Bounds on the barrier to linearity of GeH₂⁺

GeH₂⁺ lies in the yz plane, with z pointing from Ge along the bisector of its two equal bonds. The geometries, and the symmetries whose lowest states are wanted, are (each labelled in its own group):
∠HGeH | Ge–H | state | configuration
120° | 1.57 Å | ²A₁ in C₂v | 8a₁² 4b₂² 9a₁¹
160° | 1.54 Å | ²A₁ in C₂v | 8a₁² 4b₂² 9a₁¹
180° | 1.52 Å | ²B₁u in D₂h | 6ag² 3b₂u² 3b₁u¹

At each geometry Ĥ is the Coulomb Hamiltonian of 5 electrons (28 more are frozen) in 6 orbitals: the highest occupied orbitals of restricted Hartree–Fock in cc-pVTZ, and the virtual combinations that complete the STO-3G space by largest overlap. Its rounded integrals define a finite-basis problem, not the continuum one. Bound the energy differences, in mEh, from k Lanczos steps on each Hartree–Fock (HF) determinant. Bounds are rounded outwards. Widths are taken from the printed bounds; other table entries, intermediate steps and diagnostics use unrounded values.

As exceptions, Ritz differences, bounds on differences and percentages based on them come from bounds that are already rounded. The percentage after “at least” is rounded down.

Count each spectrum from its own HF energy (−2076.222 Eh at 120°), so that the first Lanczos element is a₁ = 0. Later diagonal elements are a_k, and off-diagonal ones b_k. β is the second level rounded down, proved by an untimed Cholesky factorization of the whole matrix with its lowest state lifted. Percentages are the largest uncertified weights of excitations.
∠HGeH | HF energy | states | second level | β | largest part of b₁² | b₁ | a₂ | b₂
120° | 0 | 59 | 46% 8a₁ → 9a₁ | 286 | 17% 8a₁ 4b₂ → 10a₁ 5b₂ | 194.21 | 1130.46 | 354.17
160° | 23.09165 | 59 | 83% 9a₁ → 10a₁ | 164 | 23% 8a₁ 4b₂ → 10a₁ 5b₂ | 196.90 | 1165.68 | 400.62
180° | 39.84993 | 27 | 64% 6ag → 7ag | 476 | 28% 6ag 3b₂u → 7ag 4b₂u | 200.89 | 1169.79 | 439.19

The lowest Ritz value U is an upper bound, and Temple's U − σ²/(β − U) a lower one. Lehmann's, the best from the same moments, is the lowest level after adding the diagonal element that makes β an eigenvalue. Take k = 2. At 120°, U = 1130.46/2 − √(1130.46²/4 + 194.21²) ≈ −32.43, with the residual σ = 354.17×32.43/√(194.21² + 32.43²) = 58.33, so Temple gives −32.43 − 58.33²/318.43 ≈ −43.2. Lehmann's extra element is 286 + 354.17²/(1130.46 − 286 + 194.21²/286) = 414.5, which gives −42.1. At 180°, U = 1169.79/2 − √(1169.79²/4 + 200.89²) ≈ −33.54, with the residual σ = 439.19×33.54/√(200.89² + 33.54²) = 72.32, so Temple gives −33.54 − 72.32²/509.54 ≈ −43.9. Lehmann's extra element is 476 + 439.19²/(1169.79 − 476 + 200.89²/476) = 723.7, which gives −42.1.

To enclose the difference between 180° and 120° (uncertified, 37.03), start from that of the HF energies, add a bound on the first one's correlation energy, and subtract the opposite bound on the second's. The correlation energies shown use Lehmann's bound:
k | ms | correlation, 120° | correlation, 180° | Ritz difference (no bound) | Temple | Lehmann | width/difference
1 | 0.3 | [−131.9, 0] | [−84.8, 0] | 39.8 | [−45.0, 171.8] | [−45.0, 171.8] | 5.9
2 | 0.4 | [−42.1, −32.4] | [−42.1, −33.5] | 38.7 | [28.3, 49.6] | [30.1, 48.5] | 0.50
3 | 0.6 | [−36.4, −34.7] | [−39.1, −37.1] | 37.45 | [34.3, 39.7] | [35.4, 39.2] | 0.10
4 | 0.7 | [−35.70, −35.29] | [−38.48, −38.18] | 36.96 | [36.49, 37.61] | [36.65, 37.37] | 0.019
6 | 1 | [−35.565, −35.537] | [−38.379, −38.373] | 37.01 | [37.006, 37.079] | [37.007, 37.042] | 0.00095

Against the uncertified −35.561 and −38.376, the printed upper bounds at k = 4 are off by 0.271 and 0.196, which cancel to 0.075 in their difference. In the enclosure they add, along with Lehmann's 0.139 and 0.104, to 0.71 before its own rounding. The first row to prove that 180° lies above 120° is k = 2. Correlation within this space lowers the difference by at least 7.0%.

∠HGeH | largest weights (uncertified) | correlation, k = 6 | above 120° | kJ/mol | CCSD(T), kJ/mol
120° | 96% ROHF | [−35.565, −35.537] | 0 | 0 | 0
160° | 96% ROHF | [−36.007, −35.976] | [22.621, 22.681] | [59.39, 59.55] | 55.8
180° | 96% ROHF and 1.5% 3b₂u² → 7ag² | [−38.379, −38.373] | [37.007, 37.042] | [97.16, 97.26] | 88.3

No other symmetry of the same spin in this space falls below these bounds. So in this model any path from 120° through the 180° geometry climbs at least 97.16 kJ/mol; other paths are not bounded. The last column, uncertified, correlates the valence electrons in all of cc-pVTZ. It puts 180° 9.2% below the middle of its interval, an effect of the small space that the bounds do not cover.